Model of an ion on its first red and second blue sidebands: lowest level of a sector

A doublet (σz = ±1, σ₊ = σ₋† = |↑⟩⟨↓|) couples to an untruncated oscillator a. In units of a's quantum,
H = a†a + 0.25σz + 0.6(aσ₊ + a†σ₋) + 0.6(a†²σ₊ + a²σ₋).
Enclose the lowest energy E among the states that H connects to |0,↓⟩ (no quanta).

Bounds are rounded outwards (lower ones down, upper ones up). Gaps, misses and percentage errors come from the printed numbers.

aσ₊ annihilates |0,↓⟩, and a†²σ₊ and a†σ₋ alternately generate |0,↓⟩, |2,↑⟩, |3,↓⟩, |5,↑⟩, |6,↓⟩, …. In this chain d(n) = ⟨n|H|n⟩ and β(n) = ⟨n−1|H|n⟩², counting sites from 0.
|3j,↓⟩: d(2j) = 3j − 0.25, β(2j) = 0.36(3j).
|3j+2,↑⟩: d(2j+1) = (3j+2) + 0.25 = 3j + 2.25, β(2j+1) = 0.36(3j+2)(3j+1).
Thus d = −0.25, 2.25, 2.75, 5.25, 5.75, 8.25, 8.75, 11.25, … and β = 0, 0.72, 1.08, 7.2, 2.16, 20.16, 3.24, 39.6, ….

For any weight q > 0, a link can lower the energy by at most qψ(n)² + (β/q)ψ(n−1)², by a completed square. So H ≥ diag R, with R(n) = d(n) − q(n) − β(n+1)/q(n+1) and q(0) = 0. The weights q(2j) = 0.5(3j) and q(2j+1) = 3j+2 give
R(2j) = 3j − 0.25 − 0.5(3j) − 0.36(3j+1) = 0.42j − 0.61,
R(2j+1) = 3j + 2.25 − (3j+2) − 0.72 = −0.47.
So R = −0.61, −0.47, −0.19, −0.47, 0.23, … and E ≥ R(0) = −0.61.

Now keep sites 0 to 5 exact. For the tail, q(2j) = 0.5(3j) and q(2j+1) = 0.9(3j+2) give
R(2j) = 3j − 0.25 − 0.5(3j) − 0.4(3j+1) = 0.3j − 0.65,
R(2j+1) = 3j + 2.25 − 0.9(3j+2) − 0.72 = 0.3j − 0.27.
Beyond site 5, R(n) ≥ R(6) = 0.25 ≥ x = −0.57, so there the pivots of H − x, eliminated inwards by p(n) = d(n) − x − β(n+1)/p(n+1), are at least q(n). From q(6) = 4.5, rounding down:
p(5): 8.82 − 3.24/4.5 → 8.1
p(4): 6.32 − 20.16/8.1 → 3.831
p(3): 5.82 − 2.16/3.831 → 5.256
p(2): 3.32 − 7.2/5.256 → 1.95
p(1): 2.82 − 1.08/1.95 → 2.266
p(0): 0.32 − 0.72/2.266 → 0.002
All are positive, so E ≥ −0.57. The state ψ = (50, −19, 10, −5, 2, −1) has Σψ² = 2991 and Σdψ² = −625 + 812.25 + 275 + 131.25 + 23 + 8.25 = 624.75, and the links subtract 2(950√0.72 + 190√1.08 + 50√7.2 + 10√2.16 + 2√20.16) ≥ 2322.7, so ⟨H⟩ ≤ (624.75 − 2322.7)/2991 ≤ −0.567.

The coupling lowers the level by S = d(0) − E ≈ 0.318. Each row is a separate certificate, whose pivots keep more digits than the worked ones.
last site kept | lower (pivots) | upper (chain cut there) | gap/S | time
1 | −0.590 | −0.510 | 0.25 | 4 ms
2 | −0.578 | −0.542 | 0.11 | 3 ms
4 | −0.5686 | −0.5662 | 0.0075 | 4 ms
6 | −0.568039 | −0.567944 | 3.0e-4 | 4 ms
8 | −0.5680200 | −0.5680171 | 9.1e-6 | 4 ms
10 | −0.568019393 | −0.568019327 | 2.1e-7 | 4 ms

The bound −0.61 misses by 13% of S, of which 78% is ⟨R⟩ − R(0) and 22% the dropped squares. Uncertified, ⟨a†a⟩ ≈ 0.390 and ⟨σz⟩ ≈ −0.746.

Second-order perturbation theory about site 0 gives −0.25 − 0.72/2.5 ≈ −0.5380, which is too high by 9.4% of S. Fourth order adds (0.72/2.5²)(0.72/2.5 − 1.08/3) ≈ −0.0083, and the sum, −0.5463, is too high by 6.8% of S.

With the couplings scaled by λ, new round weights, and the miss and S taken from each row's upper bound:
λ | bound from the least R | E | its miss/S
0.25 | −0.27250 | [−0.26804, −0.26803] | 25%
0.5 | −0.3400 | [−0.3228, −0.3227] | 24%
1.5 | −5.15 | [−2.41, −2.40] | 128%